A ground-state bootstrap for a spin-½ chain with YIY, XZ and ZX terms

Each site n ∈ ℤ has a spin ½, with Pauli matrices Xₙ, Yₙ, Zₙ, and

H = Σₙ [−YₙYₙ₊₂ − 0.75 (XₙZₙ₊₁ + ZₙXₙ₊₁)].

Without a trial state, bound ⟨XₙZₙ₊₁⟩ and the energy per site, e, in every translation-invariant ground state.

Bounds are rounded outwards (lower ones down, upper ones up). Widths and percentages come from the printed bounds.

A ground state is stationary and no local operator A can lower its energy, so ⟨[H, A]⟩ = 0 and ⟨A†[H, A]⟩ ≥ 0. Here

[H, Xₙ] = 2i(−0.75Xₙ₋₁Yₙ − 0.75YₙXₙ₊₁ + Yₙ₋₂Zₙ + ZₙYₙ₊₂),
[H, Yₙ] = 2i(0.75Xₙ₋₁Xₙ − 0.75Zₙ₋₁Zₙ + 0.75XₙXₙ₊₁ − 0.75ZₙZₙ₊₁),
[H, Zₙ] = 2i(0.75Zₙ₋₁Yₙ + 0.75YₙZₙ₊₁ − Yₙ₋₂Xₙ − XₙYₙ₊₂).

A semidefinite program over locally translation-invariant density matrices on four spins gives only ⟨XₙZₙ₊₁⟩ ≥ −0.708. Each line adds one equation, or the real part of one inequality, rescaled and with its strings translated to the origin. It was picked for its gain and brevity, from up to 12 violated ones tried at that step. Its value at the previous optimum and the program's new bound follow. Any last steps that gained almost nothing are left out.
- A = 2Y₁ − iX₁X₂ + iZ₁Z₂: ⟨21X₁Z₂ − 4Y₁Y₂ + 21Z₁X₂ − 6X₁X₃ + 16Y₁Y₃ − 6Z₁Z₃ + 8Y₁Y₄⟩ ≥ 12 (was −14.85), and now ⟨XₙZₙ₊₁⟩ ≥ −0.531.
- A = X₂ + 2iX₁Y₂ − iY₁Z₂: ⟨12X₁Z₂ + Y₁Y₂ + 3Z₁X₂ + 12Y₁Y₃ + 3Z₁Z₃ − 2Y₁Y₄⟩ ≥ 3 (was −6.28), and now ⟨XₙZₙ₊₁⟩ ≥ −0.450.
- A = X₁Y₂ − Y₁Z₂: ⟨9X₁Z₂ + 3Y₁Y₂ + 3Z₁X₂ + 3X₁X₃ + 8Y₁Y₃ + 3Z₁Z₃⟩ ≥ 0 (was −0.37), and now ⟨XₙZₙ₊₁⟩ ≥ −0.445.

Starting afresh from e ≤ 1.458:
- A = Y₁ + 2Y₂ + 2iZ₁Z₂: ⟨33X₁Z₂ − 18Y₁Y₂ + 33Z₁X₂ + 32Y₁Y₃ − 18Z₁Z₃⟩ ≥ 18 (was −73.91), and now e ≤ 0.105.
- A = X₁Z₂ + 2Y₁Y₂ + Z₁X₂: ⟨15X₁Z₂ + 8Y₁Y₂ + 15Z₁X₂ + 12X₁X₃ + 16Y₁Y₃ + 12Z₁Z₃ + 8Y₁Y₄⟩ ≥ 0 (was −19.99), and now e ≤ −0.068.
- A = Z₁ + 2X₂ + 2iX₁Y₂: ⟨51X₁Z₂ − 4Y₁Y₂ + 15Z₁X₂ − 24X₁X₃ + 72Y₁Y₃ − 16Y₁Y₄⟩ ≥ 24 (was −11.56), and now e ≤ −0.163.
The short conditions tried left ⟨XₙZₙ₊₁⟩ ≤ 0.708 almost or wholly unchanged.

The state may be averaged over complex conjugation and over the Pauli strings that commute with H, which settles many equations. With the remaining ones that fit the window (for single strings A within it), and the inequalities of all A on k adjacent spins, the bounds are as follows. Widths are those of e, relative to the estimate |e| ≈ 1.27766 from the trial state below.

spins | k | equations | ⟨XₙZₙ₊₁⟩ | e | width / |e| | time
3 | 1 | 0 | −0.708 to 0.708 | −1.458 to 0.001 | 114% | 0.07 s
4 | 2 | 0 | −0.407 to 0.708 | −1.458 to −0.409 | 82% | 0.1 s
5 | 3 | 6 | −0.032 to 0.628 | −1.342 to −0.589 | 59% | 0.3 s
6 | 4 | 24 | −0.001 to 0.609 | −1.342 to −0.748 | 46% | 4 s

A matrix-product state of bond dimension 32 has ⟨XₙZₙ₊₁⟩ = 0.3649 and proves e ≤ −1.27766. On six spins:

conditions | ⟨XₙZₙ₊₁⟩
equations only | −0.659 to 0.654
equations, k = 1 | −0.457 to 0.654
equations, k = 2 | −0.175 to 0.627
equations, k = 3 | −0.001 to 0.614
equations, k = 4 | −0.001 to 0.609
e ≤ −1.27766 only | 0.263 to 0.586
equations, k = 4, e ≤ −1.27766 | 0.341 to 0.485

The interval from commutators, of width 0.610, is 1.9 times wider than the one from the trial energy, of width 0.323. On six spins positivity alone gives e ≥ −1.342, and commutators add nothing to these digits. Without a trial state, the best bounds are −0.001 ≤ ⟨XₙZₙ₊₁⟩ ≤ 0.609 and −1.342 ≤ e ≤ −0.748. They come from the first table's row for six spins. The programs' certificates are not printed.